A moment hierarchy for spins 7/2 on an icosidodecahedron with capped pentagons

All 42 sites have spin s = 7/2. H = Σ J Sᵢ·Sⱼ over 120 bonds:
J = 1 on the path 1–2–…–42, 1–3, 1–9, 1–23, 1–24, 2–4, 2–5, 2–8, 2–9, 3–16, 3–17, 3–23, 4–6, 4–15, 4–16, 5–7, 5–8, 6–13, 6–14, 6–15, 7–11, 7–12, 7–13, 8–10, 8–11, 9–24, 9–25, 10–25, 10–26, 11–26, 11–27, 12–27, 12–28, 13–28, 13–29, 14–19, 14–29, 15–18, 15–19, 16–18, 17–21, 17–22, 17–23, 18–20, 18–21, 19–29, 19–31, 20–31, 20–32, 21–32, 21–39, 22–38, 22–39, 23–38, 24–37, 24–38, 25–36, 25–37, 26–35, 26–36, 27–34, 27–35, 28–30, 28–34, 29–31, 30–33, 30–34, 31–33, 32–39, 32–40, 33–40, 33–42, 34–42, 35–42, 36–41, 36–42, 37–41, 38–41, 39–41, 40–42
It has 8.5×10³⁷ states and 120 site symmetries. Enclose its ground-state energy E₀.

Bounds are rounded outwards (lower ones down, upper ones up). Gaps and percentages come from the printed bounds.

Luttinger–Tisza. As a matrix, J + diag(μ) ⪰ 0 for μ = 2.19 on {1,5,10,12,14,16,20,22,30,35,37,40} and 2.66 on {2,3,4,6,7,8,9,11,13,15,17,18,19,21,23…29,31,32,33,34,36,38,39,41,42}. Then H + ½Σ μSᵢ² is a sum of squares, and E₀ ≥ −½Σ μ s(s+1) = −½(12×2.19×15.75 + 30×2.66×15.75) ≥ −835.38. With s² instead, unentangled states have ⟨H⟩ ≥ −649.74.

Or split H into solvable pieces and their symmetry images, and add up the minima. S(A) sums the spins on the sites A:
  0.25 S(1,2,3)² ≥ 0.25×(1/2)×(3/2) = 0.1875 [60 images]
  0.25 S(2,3,4)² ≥ 0.25×(1/2)×(3/2) = 0.1875 [20 images]
Pairs in several pieces get their full J: 2×0.5 = 1 on 1–2, 2–3 (and pairs equivalent by symmetry). Subtract the squares' s(s+1) terms, 60×15.75 = 945. So E₀ ≥ 60×0.1875 + 20×0.1875 − 945 = −930.

Matrix-product states of spin 0 keeping 10, 30, 100 and 300 multiplets (610 s) certify E₀ ≤ −597.42, −629.90, −651.81 and −665.41. From below, minimize ⟨H⟩ over moments that obey ⟨O†O⟩ ≥ 0 for O in a growing span of operators, and two commutator conditions that any ground state meets. Quadratics are Sᵢ·Sⱼ, Sᵢ×Sⱼ and the symmetric traceless tensors SᵢᵃSⱼᵇ (also with i = j). Gaps are relative to the best trial energy, −665.41:
  the identity and the 42 spins, which is Luttinger–Tisza with the best μ (16 moments, <0.1 s): E₀ ≥ −832.42, gap 25%
  + quadratics on the 120 bonds (288 moments, 0.3 s): E₀ ≥ −728.72, gap 9.5%
  + quadratics on 330 pairs within distance 2 (1379 moments, 5 s): E₀ ≥ −722.30, gap 8.5%
  + ⟨[H, Sᵢ·Sⱼ×Sₖ]⟩ = 0 on connected sites (1379 moments, 4 s): no gain at this precision
  + ⟨[O†, [H, O]]⟩ ≥ 0 on bonds (1379 moments, 4 s): no gain at this precision
So −17.198 ≤ E₀/42 ≤ −15.843. Entanglement gains at least −649.74 + 665.41 = 15.67, and the enclosure's width, 56.89, is 363% of that.

The quadratics gain 110.12 in reaching −722.30. That bound falls to −751.69 (27% of the gain lost) without Sᵢ·Sⱼ, falls to −832.42 (100% of the gain lost) without Sᵢ×Sⱼ and barely changes without the tensors.

Uncertified mean ⟨Sᵢ·Sⱼ⟩ in the last relaxation (trial state in brackets), for 546 of the 861 pairs:
  distance 1: −6.13 (−5.58) on 60 pairs like 1–2, −5.91 (−5.51) on 60 pairs like 2–3
  distance 2: 7.34 (6.95) on 60 pairs like 1–4, −2.17 (−2.61) on 30 pairs like 1–5, 5.15 (4.32) on 60 pairs like 2–6, 0.13 (−0.61) on 60 pairs like 2–11
  distance 3: −2.17 (−1.63) on 120 pairs like 1–6
  distance 4: −1.88 (−0.34) on 30 pairs like 1–12
  distance 5: −4.79 (−2.16) on 60 pairs like 1–28
  distance 6: 11.00 (4.61) on 6 pairs like 1–30
The pieces' gap of 40% arises as the trial state's unrounded correlations give 0.25 S(1,2,3)² ≈ 3.5 against 0.1875 and 0.25 S(2,3,4)² ≈ 3.5 against 0.1875.

With ⟨H⟩ at most the trial energy, quadratics and commutators certify that in any ground state ⟨Sᵢ·Sⱼ⟩, averaged over the 60 pairs like 2–3, is in [−6.96, −3.43], out of [−15.75, 12.25]. Likewise S(S+1) ≤ 658, so the total spin is at most 25.